H₂⁺ at a bond length of 4 in a spheroidal cavity: a two-sided bound from Temple's inequality, and the terms that raise the lower bound

An electron moves around two fixed nuclei on the z axis: A, of charge 1, at z = −2, and B, of charge 1, at z = 2. Its distances are a from A and b from B. A hard wall confines it to a + b ≤ 20. E is the ground-state energy. In atomic units, without the constant Coulomb energy between A and B,
  H = −∇²/2 + V, with V = −1/a − 1/b.
The task is to bound E from both sides, without a basis set. Proved bounds are rounded outwards at each step, starting from unrounded values. The window and the final percentages come from the printed energies, and a number after “at most” is rounded up.

The configurations are |a − b| ≤ 4 ≤ a + b ≤ 20. Let c = (a² + b² − 16)/(2ab), the cosine of the angle between the directions to A and B. The lowest state is unique and has no nodes, so it is a function of a and b that is symmetric in a and b. With Δ = ∇²,
  |∇a|² = 1, |∇b|² = 1, ∇a·∇b = c, Δa = 2/a, Δb = 2/b.

Let E₁ be the next level among states of this form, or the start of their continuum if there is none. On these states (H − E)(H − E₁) ≥ 0, as no level lies between. For a trial state with mean ⟨H⟩ < E₁ and variance σ² = ⟨H²⟩ − ⟨H⟩², that gives
  ⟨H⟩ − σ²/(E₁ − ⟨H⟩) ≤ E ≤ ⟨H⟩ (Temple's inequality).
E₁ may be replaced by a proved lower bound that is still above ⟨H⟩, but not by a variational estimate, which is too high. So first bound E₁ from below.

Share the kinetic energy between K = −κ∇²/2 − 1/a − 1/b and L = −η²∇²/2, with κ + η² = 1.
Take K first, without the wall. In every state of this symmetry ⟨1/a⟩ = ⟨1/b⟩, so both nuclei may be put at A. Dropping the condition on parity can then only lower each level. The result is hydrogen-like, with levels −2/(κn²), and among all states with this angular momentum about the axis there is one with n = 1 below those with n = 2. So its two lowest levels are at least K₀ = −2/κ and K₁ = −1/(2κ).
Now take L. The spheroid lies inside a sphere of radius 10, which has lower levels. The kinetic energy's levels are η²j²/200, where for the two lowest of this symmetry j is the first zero of the Bessel function of order 1/2 (j² > 9.86) or 5/2 (j² > 33.21). So its two lowest levels are at least L₀ = 0.0493η² and L₁ = 0.166η².
By Weyl's inequality, E₁ is at least K₁ + L₀ and at least K₀ + L₁. Scan η from 0 to 0.95 in steps of 0.05. Some of the results, including the best, are:
  η | K₁ + L₀ | K₀ + L₁
  0 | −0.500 | −2.000
  0.3 | −0.546 | −2.183
  0.6 | −0.764 | −3.066
  0.9 | −2.592 | −10.392
The best is η = 0, which proves E₁ ≥ −0.500.

So use E₁ ≥ −0.5. Now take ψ = wP exp(−S), where w = 20 − a − b vanishes on the wall. For any function g,
  H(g exp(−S)) = (Wg + ∇S·∇g − Δg/2) exp(−S), with W = V + ΔS/2 − |∇S|²/2.
The variance is the mean square of Hψ/ψ − ⟨H⟩, the deviation of the local energy. Each round shows how much of it lies in a few regions, but chooses its term by scanning a fixed list of 13 terms for P and 3 for S, with S limited to three terms in all. A constant in a denominator is tried at two values, and the better is used. Terms are ranked by the lower bound that they give. The best term, one of the next four, the one with the lowest ⟨H⟩ and a few drawn at random are shortlisted and optimized more thoroughly, and the best of them is kept. A large variational calculation, which is no part of the proof, is done first to set the regions and the constants, to measure gains and to judge when to stop.
The tables below are only computed. Those of the shortlists use unrounded values, and leave out near-ties with the best. For each state that is kept, P is optimized again after S is rounded, and ⟨H⟩ and σ² are enclosed by quadrature with rigorous error bounds.

Start with S = 0.5(a + b) and P = 1.
Then ⟨H⟩ ≈ −0.7256 and σ² ≤ 0.0781. Temple's correction is at most 0.0781/0.225 ≤ 0.348, which proves −1.074 ≤ E ≤ −0.725.

Round 1. The variance in a few regions, which may overlap, is:
  region | probability | share of σ² | mean deviation there
  min(a, b) < 0.52 | 3% | 65% | −1.0
  min(a, b) > 2.6 | 14% | 1% | 0.024
  c < −0.8 | 10% | 11% | 0.16
With all the parameters optimized again for each shortlisted term:
  term | its coefficient | ⟨H⟩ | σ² | lower bound
  (a − b)²/(a + b) in P | 0.47 | −0.79049 | 0.00963 | −0.8237
  (a + b)² in P | 0.012 | −0.72654 | 0.0768 | −1.065
  1/(3 + a + b) in P | −71000 | −0.72658 | 0.0759 | −1.062
  1/(1 + a) + 1/(1 + b) in P | −4.8 | −0.76603 | 0.0243 | −0.8573
  (a − b)² in S | −0.058 | −0.79368 | 0.00242 | −0.8019
Keep (a − b)² in S. Rounded, S = 0.5(a + b) − 0.058(a − b)² and P = 1.
Then ⟨H⟩ ≈ −0.793684 and σ² ≤ 0.00243. Temple's correction is at most 0.00243/0.293 ≤ 0.00830, which proves −0.80199 ≤ E ≤ −0.79368.

Round 2. The variance in a few regions, which may overlap, is:
  region | probability | share of σ² | mean deviation there
  min(a, b) < 0.52 | 7% | 19% | −0.047
  min(a, b) > 2.6 | 9% | 4% | 0.018
  c < −0.8 | 8% | 21% | 0.040
With all the parameters optimized again for each shortlisted term:
  term | its coefficient | ⟨H⟩ | σ² | lower bound
  (a − b)² in P | 0.064 | −0.7960689 | 2.38×10⁻⁵ | −0.796149
  1/(1 + a)³ + 1/(1 + b)³ in P | −0.021 | −0.7942872 | 0.00198 | −0.80100
  (a + b)² in P | no gain (meaning under about 1% of what is left to gain)
  a + b in P | no gain
Keep (a − b)² in P. Rounded, S = 0.4945(a + b) − 0.024(a − b)² and P = 1 + 0.0646(a − b)².
Then ⟨H⟩ ≈ −0.79606891 and σ² ≤ 2.40×10⁻⁵. Temple's correction is at most 2.40×10⁻⁵/0.296 ≤ 8.11×10⁻⁵, which proves −0.7961501 ≤ E ≤ −0.7960689.

Round 3. The variance in a few regions, which may overlap, is:
  region | probability | share of σ² | mean deviation there
  min(a, b) < 0.52 | 8% | 21% | −0.0030
  min(a, b) > 2.6 | 9% | 25% | 0.0030
  c < −0.8 | 7% | 8% | 0.0034
With all the parameters optimized again for each shortlisted term:
  term | its coefficient | ⟨H⟩ | σ² | lower bound
  1/(3 + a + b) in P | −0.54 | −0.79606689 | 2.05×10⁻⁵ | −0.7961361
  1/(1 + a) + 1/(1 + b) in P | −0.036 | −0.79607472 | 1.08×10⁻⁵ | −0.7961112
  (a − b)²/(a + b) in P | −0.016 | −0.79607026 | 1.56×10⁻⁵ | −0.7961230
  1/(a + b) in P | −0.22 | −0.79606818 | 1.66×10⁻⁵ | −0.7961241
  1/(5 + a)³ + 1/(5 + b)³ in P | −10 | −0.79606918 | 1.08×10⁻⁵ | −0.7961058
  (a + b)² in S | 0.0011 | −0.79606382 | 1.84×10⁻⁵ | −0.7961260
Keep 1/(5 + a)³ + 1/(5 + b)³ in P, although 1/(1 + a) + 1/(1 + b) in P gives a lower ⟨H⟩. Rounded, S = 0.506(a + b) − 0.0247(a − b)² and P = 1 + 0.0616(a − b)² − 10.4(1/(5 + a)³ + 1/(5 + b)³).
Then ⟨H⟩ ≈ −0.79606918 and σ² ≤ 1.09×10⁻⁵. Temple's correction is at most 1.09×10⁻⁵/0.296 ≤ 3.69×10⁻⁵, which proves −0.7961061 ≤ E ≤ −0.7960691.

Round 4. The variance in a few regions, which may overlap, is:
  region | probability | share of σ² | mean deviation there
  min(a, b) < 0.52 | 8% | 3% | −0.0007
  min(a, b) > 2.6 | 8% | 80% | −0.003
  c < −0.8 | 7% | 5% | 0.0012
With all the parameters optimized again for each shortlisted term:
  term | its coefficient | ⟨H⟩ | σ² | lower bound
  (a + b)² in P | 0.00026 | −0.79606973 | 1.05×10⁻⁵ | −0.7961051
  (a + b)² in S | −0.0016 | −0.79608006 | 4.95×10⁻⁶ | −0.7960968
  (a + b)³ in P | 0.000059 | −0.79607403 | 7.83×10⁻⁶ | −0.7961005
  a + b in P | no gain
  1/(1 + a) + 1/(1 + b) in P | −0.011 | −0.79607073 | 1.01×10⁻⁵ | −0.7961048
Keep (a + b)² in S. Rounded, S = 0.53(a + b) − 0.0252(a − b)² − 0.0015(a + b)² and P = 1 + 0.0595(a − b)² − 18.6(1/(5 + a)³ + 1/(5 + b)³).
Then ⟨H⟩ ≈ −0.79607920 and σ² ≤ 5.26×10⁻⁶. Temple's correction is at most 5.26×10⁻⁶/0.296 ≤ 1.78×10⁻⁵, which proves −0.7960970 ≤ E ≤ −0.7960791.
In one more round, the best term closes less than a fifth of the gap from the last table's best bound to the large calculation's E, so stop here.

The window is 1.8×10⁻⁵ wide. The large variational calculation gives E ≈ −0.7960845 and E₁ ≤ −0.279 (computed). So 70% of the window lies below E, and a better bound on E₁ could cut Temple's correction by at most 43%.